Gap of a valence-bond solid of spin 5/2

An infinite chain repeats the sites A, B, of spins 5/2, 5/2. H = Σhᵢ has P(5) on AB and P(2) + (1/2)P(3) + (1/3)P(4) + (1/4)P(5) on BA, where P(J) projects two neighbours on total spin J. Bound the bulk gap Δ.

All bounds are rounded outwards (lower ones down, upper ones up). The percentage width comes from the printed bounds, as does the percentage after “at least”, which is rounded down.

The ground state Ω has n = 1, 4 spin-½ singlets on AB, BA, which caps J at 4, 1, and is unique by the AKLT argument. With x = Sᵢ·Sᵢ₊₁:
AB, BA: J = 0, 1, 2, 3, 4, 5 has x = −35/4, −31/4, −23/4, −11/4, 5/4, 25/4

Upper bounds. The single mode ΣuᵢSᵢᶻΩ is orthogonal to Ω. Sᵢᶻ raises a bond's total spin J by at most 1, so the bond costs K|uᵢ − uᵢ₊₁|², with K the product of the top J's probability, the mean squared matrix element and the first penalty. Correlations are ⟨SᵢᶻSⱼᶻ⟩ = (Sᵢ+1)(Sⱼ+1)/3 times −n/(n+2) for each bond between.
bond | J: probability | squared element | K | −n/(n+2)
AB | 0: 1/15, 1: 14/75, 2: 4/15, 3: 7/25, 4: 1/5 | 4 → 5: 55/108 | 11/108 | −1/3
BA | 0: 5/12, 1: 7/12 | 1 → 2: 16/9 | 28/27 | −2/3
For uᵢ = (−1)ⁱ a cell has energy 41/9 and squared norm 21, so Δ ≤ 41/189. Optimizing a plane wave that alters Ω's matrix-product tensors on 1, 2, 3 sites (13, 112, 368 parameters, 2 s) gives Δ ≤ 0.164, 0.130, 0.125 at a phase per cell of 0. On 2 sites, waves with Sᶻ = 0, 1, 2 give 0.130, 0.130, 0.262.

On three sites the penalized spins of the two bonds overlap by 6j symbols. The lowest sectors of h₁ + h₂ with several states in which both bonds can be penalized:
sites | total spin | bond spins | overlaps | least nonzero level
ABA | 5/2 | 5 × 2,3,4,5 | [[5√55/84,5√77/252,√11/84,1/252]] | 0.2500
ABA | 7/2 | 5 × 2,3,4,5 | [[5√33/42,√77/21,1/7,1/42]] | 42336E⁵ − 130536E⁴ + 126150E³ − 51563E² + 9257E − 594 = 0, E = 0.1546
ABA | 9/2 | 5 × 2,3,4,5 | [[√3003/84,√65/12,√91/28,1/12]] | 12096E⁴ − 37296E³ + 34473E² − 11923E + 1363 = 0, E = 0.2514
ABA | 11/2 | 5 × 3,4,5 | [[√182/18,√14/6,2/9]] | 3888E³ − 8100E² + 4026E − 565 = 0, E = 0.2559
ABA | 13/2 | 5 × 4,5 | [[√3/2,1/2]] | 48E² − 76E + 17 = 0, E = (19 − √157)/24
BAB has the same least levels as ABA.
Over all sectors, listed or not, the nonzero levels are at least 0.1545 on ABA and BAB. As H² ≥ Σ(hᵢ + hᵢ₊₁)² − Σhᵢ², and h² is at most its largest weight times h, H² ≥ γH holds with γ, set by AB, equal to 0.1545 + 0.1545 − 1, which is not positive.

Lower bounds. Let εₘ be the least nonzero level of m consecutive terms with open ends. Terms more than 1 apart commute, so their products are ≥ 0, and ‖h‖ ≤ 1. Squaring the block and adding its translates, as Knabe did, then gives Δ ≥ (mεₘ − 1)/(m − 1), which no length below makes positive. More flexibly, a semidefinite program makes Σᵢⱼhᵢhⱼ/(m − |i − j|) − γΣhᵢ/m + Y⊗1 − 1⊗Y ≥ 0 on the block, where Y acts on the excited states of m − 1 terms, within each total spin. Over all translates Y cancels and only distant products are missing, so H² ≥ γH and Δ ≥ γ.
m | largest matrix | εₘ ≥ | its total spin and sites | unknowns in Y | γ | seconds
2 | 6 | 0.1545 | 7/2, ABA | 5 | fails (≈ −0.56) | 0.05
3 | 24 | 0.1353 | 2, ABAB | 118 | 0.0173 | 0.3
4 | 120 | 0.1428 | 7/2, ABABA | 2701 | 0.108 | 9

What mattered at m = 3. Each version of that inequality is limited by a worst block state (uncertified), whose products at distance 0, 1, … add up to about the best γ, in units of its energy. With Y = 0 it has 23.5, 53.0, 23.5% of its energy on successive terms, whereas Y forces equal shares, on average over where the block starts.
version | % of its energy in the leading parts of h | products by distance | γ
Y = 0 | BA(2): 50, AB(5): 47, BA(4): 2, BA(3): 1, the rest: <1 | 0.981, −1.191, 0.042 | none
no products beyond distance 1 | AB(5): 47, BA(2): 36, BA(3): 15, BA(4): 2, the rest: <1 | 0.912, −1.284 | none
full | AB(5): 50, BA(2): 37, BA(3): 12, BA(4): 1, the rest: <1 | 0.9348, −1.0211, 0.1037 | 0.0173

So 0.108 ≤ Δ ≤ 0.125, a width of 14% of the upper bound. The bound from the best explicit u above is too high by at least 73%.